Completing the square for a soft Coulomb potential in two dimensions

(a) A particle in two dimensions has H = −∇² + V with V = −4/√(1 + r²) (ħ²/2m = 1). E₀ is its lowest energy. Bound E₀ from below by factorizing H, and from above by a trial state.
(b) E₀ is its lowest energy with angular momentum ℓ = 1. The rest is as in (a).

Bounds are rounded outwards (lower ones down, upper ones up). Gaps, and the percentages by which bounds miss, come from the rounded numbers as printed.

(a) The ground state has no node, so work among radial states. Here ∇²ψ = ψ″ + ψ′/r, with weight r. Put y = 1/√(1 + r²) ∈ (0, 1], so that y′ = −ry³, r² = 1/y² − 1 and V = −4y.

For real W(r), integrating ‖ψ′ + Wψ‖² by parts gives H = A†A + U, with A = d/dr + W and U = V + div W − W², where div W = W′ + W/r. As A†A ≥ 0, E₀ ≥ inf U, and a number lies under U if the difference can be written with no negative term.

With W = ary, U = −a² + (a − 4)y + a²y² + ay³, and inf U is largest near a = 1.02. For W = ry,
  div W = y + y³ and W² = 1 − y²
  U = −1 − 3y + y² + y³
  U + 91/40 = 51/40 − 3y + y² + y³ = y(y − 3/4)² + (5/2)(y − 57/80)² + 3/512 ≥ 0
so E₀ ≥ −91/40 = −2.275.

Upper bound. The mean energy of any trial state is at least E₀. Take ψ = φ = y², so that ψ′/φ = −2ry². Averaging over the normalized φ², ⟨yⁿ⁺²⟩/⟨yⁿ⟩ = (n + 2)/(n + 4) and ⟨y⟩ = 2/3 (a ratio of beta functions), so ⟨y⟩ = 2/3, ⟨y²⟩ = 1/2 and ⟨y⁴⟩ = 1/3. Then
  kinetic = ⟨4y² − 4y⁴⟩ = 2 − 4/3 = 2/3
  potential = ⟨−4y⟩ = −8/3
and E₀ ≤ 2/3 − 8/3 = −2.

So −2.275 ≤ E₀ ≤ −2.000, a gap of 15% of the zero-point energy (1.84). Numerically (uncertified) E₀ ≈ −2.1575. On the same scale the lower bound misses it by 6.4%, and the upper by 8.6%. In the numerical state, ⟨A†A⟩ makes up 6% of E₀ + 91/40 and ⟨U + 91/40⟩ the other 94%.

(b) Writing ψ = re^(iθ)f(r) makes f a radial function in 4 dimensions, with ∇²f = f″ + 3f′/r and weight r³.

For real W(r), integrating ‖f′ + Wf‖² by parts gives H = A†A + U, with A = d/dr + W and U = V + div W − W², where div W = W′ + 3W/r.

With W = ary, U = −a² + (3a − 4)y + a²y² + ay³, and inf U is largest near a = 0.904. For W = 7ry/8,
  div W = 21y/8 + 7y³/8 and W² = 49/64 − 49y²/64
  U = −49/64 − 11y/8 + 49y²/64 + 7y³/8
  U + 231/200 = 623/1600 − 11y/8 + 49y²/64 + 7y³/8 = (7/8)y(y − 1/2)² + (105/64)(y − 17/35)² + 13/5600 ≥ 0
so E₀ ≥ −231/200 > −1.16.

Upper bound. Take f = φ = y^(5/2), so that f′/φ = −5ry²/2. Averaging over the normalized φ², ⟨yⁿ⁺²⟩/⟨yⁿ⟩ = (n + 1)/(n + 5) and ⟨y⟩ = 3/8 (a ratio of beta functions), so ⟨y⟩ = 3/8, ⟨y²⟩ = 1/5 and ⟨y⁴⟩ = 3/35. Then
  kinetic = ⟨25y²/4 − 25y⁴/4⟩ = 5/4 − 15/28 = 5/7
  potential = ⟨−4y⟩ = −3/2
and E₀ ≤ 5/7 − 3/2 = −11/14 < −0.78.

So −1.16 ≤ E₀ ≤ −0.78, a gap of 35% of the binding energy. Numerically (uncertified) E₀ ≈ −1.096. On the same scale the lower bound misses it by 5.8%, and the upper by 29%. In the numerical state, ⟨A†A⟩ makes up 3% of E₀ + 231/200 and ⟨U + 231/200⟩ the other 97%.